Weighted clusters for the spin-1 bilinear-biquadratic model on the plaquette square lattice, J = (1, 0.6), b = −2

Spins 1 sit on the infinite plaquette square lattice. Its 2D cell has four sites (A1 to A4), and A2(0,−1) is A2 shifted by (0,−1) cells. Each cell's eight bonds form two symmetry classes:
class 1, J₁ = 1: A1–A2, A1–A4, A2–A3, A3–A4 (making squares)
class 2, J₂ = 0.6: A1–A2(0,−1), A1–A4(−1,0), A2–A3(−1,0), A3–A4(0,1) (making squares)
H = Σ J [Sᵢ·Sⱼ + b (Sᵢ·Sⱼ)²] counts each bond once, with b = −2 and ħ = 1. Bound the ground-state energy per site, e.

Bounds are rounded outwards (lower ones down, upper ones up). Unless stated otherwise, gaps and percentages come from the printed numbers.

Let c₁, c₂ be the means of ⟨S·S⟩ over each class and q₁, q₂ those of ⟨(S·S)²⟩ over each class. Then e = c₁ + 0.6 c₂ − 2q₁ − 1.2 q₂. One bond has S·S = −2, −1, 1 at total spin 0, 1, 2, with levels −10, −3, −1 in class 1; −6, −1.8, −0.6 in class 2. Term by term, e ≥ −10 − 6 = −16.0000.

Any state bounds e from above. These repeat a unit along the given cell vectors, perhaps with commuting or disjoint gates on top, so that interval arithmetic can evaluate them on the infinite lattice.
optimized unit | repeated by | e ≤
four unentangled spins | (1,0) (0,1) | −8 + 10⁻⁶
one 8-site cluster | (1,0) (0,2) | −9.0966
two 8-site clusters joined by four 3-site and two 2-site gates | (2,0) (0,2) | −9.1937

For Anderson's cluster bound, spread one cell's total couplings, 4 for c₁, 2.4 for c₂, −8 for q₁ and −4.8 for q₂, over the matching terms in a cluster, to make an operator W. Averaged over its symmetry copies, ⟨W⟩ = 4e in the ground state, so e ≥ λ/4 for its lowest eigenvalue λ. The weights can be tuned, and other terms added with weights that cancel over equivalent places, since neither changes that average. These are five of 37 clusters tried with tuned weights, each the best trade-off of bound and simplicity in its size range, except IV, picked as a weaker contrast:
I, A1 with its four neighbours: A1, A2(0,−1), A4(−1,0), A2, A4
II, A1 with its four neighbours and one further site: A1, A2, A4, A3, A2(0,−1), A4(−1,0)
III, A1 with its four neighbours and three further sites: A1, A2, A4, A3, A2(0,−1), A4(−1,0), A2(1,0), A4(0,1)
IV, a class-2 bond with four of its six neighbours and two further sites: A1, A2(0,−1), A4(−1,0), A3(−1,−1), A4, A3(0,−1), A1(−1,0), A2(−1,−1)
V, a class-1 bond with its six neighbours and two further sites: A1, A2, A3(−1,0), A4(−1,0), A3, A4, A1(0,1), A2(0,−1), A3(0,−1), A4(0,1)

The table has certified lower bounds on e, with the number of free weights in brackets. The gap is from a row's best bound to the best trial state's energy, relative to 4.9270, that state's depth below the infinite-temperature energy −64/15.
cluster | sites | bonds by class | equal weights | tuned weights | added pair terms | added four-site terms | gap | seconds
I | 5 | 2+2 | −9.9012 | none free | none free | none free | 14% | <0.1
II | 6 | 4+2 | −10.1728 | −9.8076 (2) | −9.8034 (4) | none free | 12% | 0.2
III | 8 | 4+4 | −9.7228 | none free | −9.6593 (2) | none free | 9.4% | 0.4
IV | 8 | 4+6 | −11.8651 | −11.8269 (4) | none free | −11.8269 (5) | 53% | 0.6
V | 10 | 7+6 | −10.5685 | −9.6964 (12) | −9.6310 (28) | not run | 8.9% | 71
On V, tuned weights close 63% of the gap from −10.5685 and added pair terms 4.8%. The 6 sites of II beat the 8 of IV by 2.0235.

Number the sites of III from 1 to 8. Each row's terms share its weight evenly.
for | terms | weight
c₁ | 1–2, 1–3, 2–4, 3–4 | 4
c₂ | 1–5, 1–6, 4–7, 4–8 | 2.4
q₁ | 1–2, 1–3, 2–4, 3–4 | −8
q₂ | 1–5, 1–6, 4–7, 4–8 | −4.8
For total Sᶻ = 2, 3, 4, 5, 6, W's lowest levels are −38.8908, −38.8908, −38.8908, −29.2961, −24.9129, and no other sector goes below the least of them. Interval Cholesky factorization proves W ≥ −38.8909, so e ≥ −9.7228.

That optimum still tells apart operators that the lattice makes equivalent. Added terms equalize the sets (a) and (b) in turn.
set | added terms | mean just before its turn | weight
(a) | S·S on 1–4 | 0.728 | −4.4
(a) | S·S on 2–3 | 0.836 | 4.4
(b) | (S·S)² on 1–4 | 1.178 | −2.9
(b) | (S·S)² on 2–3 | 1.222 | 2.9
The four earlier weights are now 4, 2.4, −8, −4.8. With this rounding, W ≥ −38.6372, so e ≥ −9.6593, a gain of 0.0635. With unrounded weights, the two steps bring 68% and 32% of the gain.

The best lower bound is the table's entry for V with added pair terms, whose certificate isn't printed. So −9.6310 ≤ e ≤ −9.1937, which is 1.1937 to 1.6310 below the unentangled state's −8. Diagonalizing 12 sites with periods (1,1) (1,−2) gives an uncertified −9.5692.
uncertified mean | optimum of cluster V | best trial state | difference × coefficient in e
c₁ | −1.2668 | −1.2665 | 0.0003
c₂ | −0.8762 | −0.7067 | 0.1017
q₁ | 2.6621 | 2.6280 | 0.0682
q₂ | 2.0952 | 1.8727 | 0.2670
The last column adds up to 0.4372, which differs from cluster V's gap of 0.4373 owing to rounding.

Reusing cluster III, without added terms, at other values of b gives these bounds, beside its uncertified means:
b | e ≥ | c₁ | c₂ | q₁ | q₂
−3.5 | −15.6895 | −1.20 | −0.88 | 2.68 | 2.18
−3 | −13.6960 | −1.21 | −0.89 | 2.67 | 2.18
−2.5 | −11.7064 | −1.22 | −0.92 | 2.66 | 2.19
−1.5 | −7.7484 | −1.25 | −0.98 | 2.62 | 2.20
−1 | −5.7898 | −1.28 | −1.03 | 2.57 | 2.20
0 | −1.9888 | −1.30 | −1.14 | 2.36 | 2.15
Used as a trial state at another b, the original ground state has energy e + (q₁ + 0.6 q₂)(b + 2), which can't be below that row's bound. Since e ≤ −9.1937, b = 0 gives q₁ + 0.6 q₂ ≥ (−1.9888 + 9.1937)/2 ≥ 3.602 and b = −3.5 gives q₁ + 0.6 q₂ ≤ (−15.6895 + 9.1937)/(−1.5) ≤ 4.331.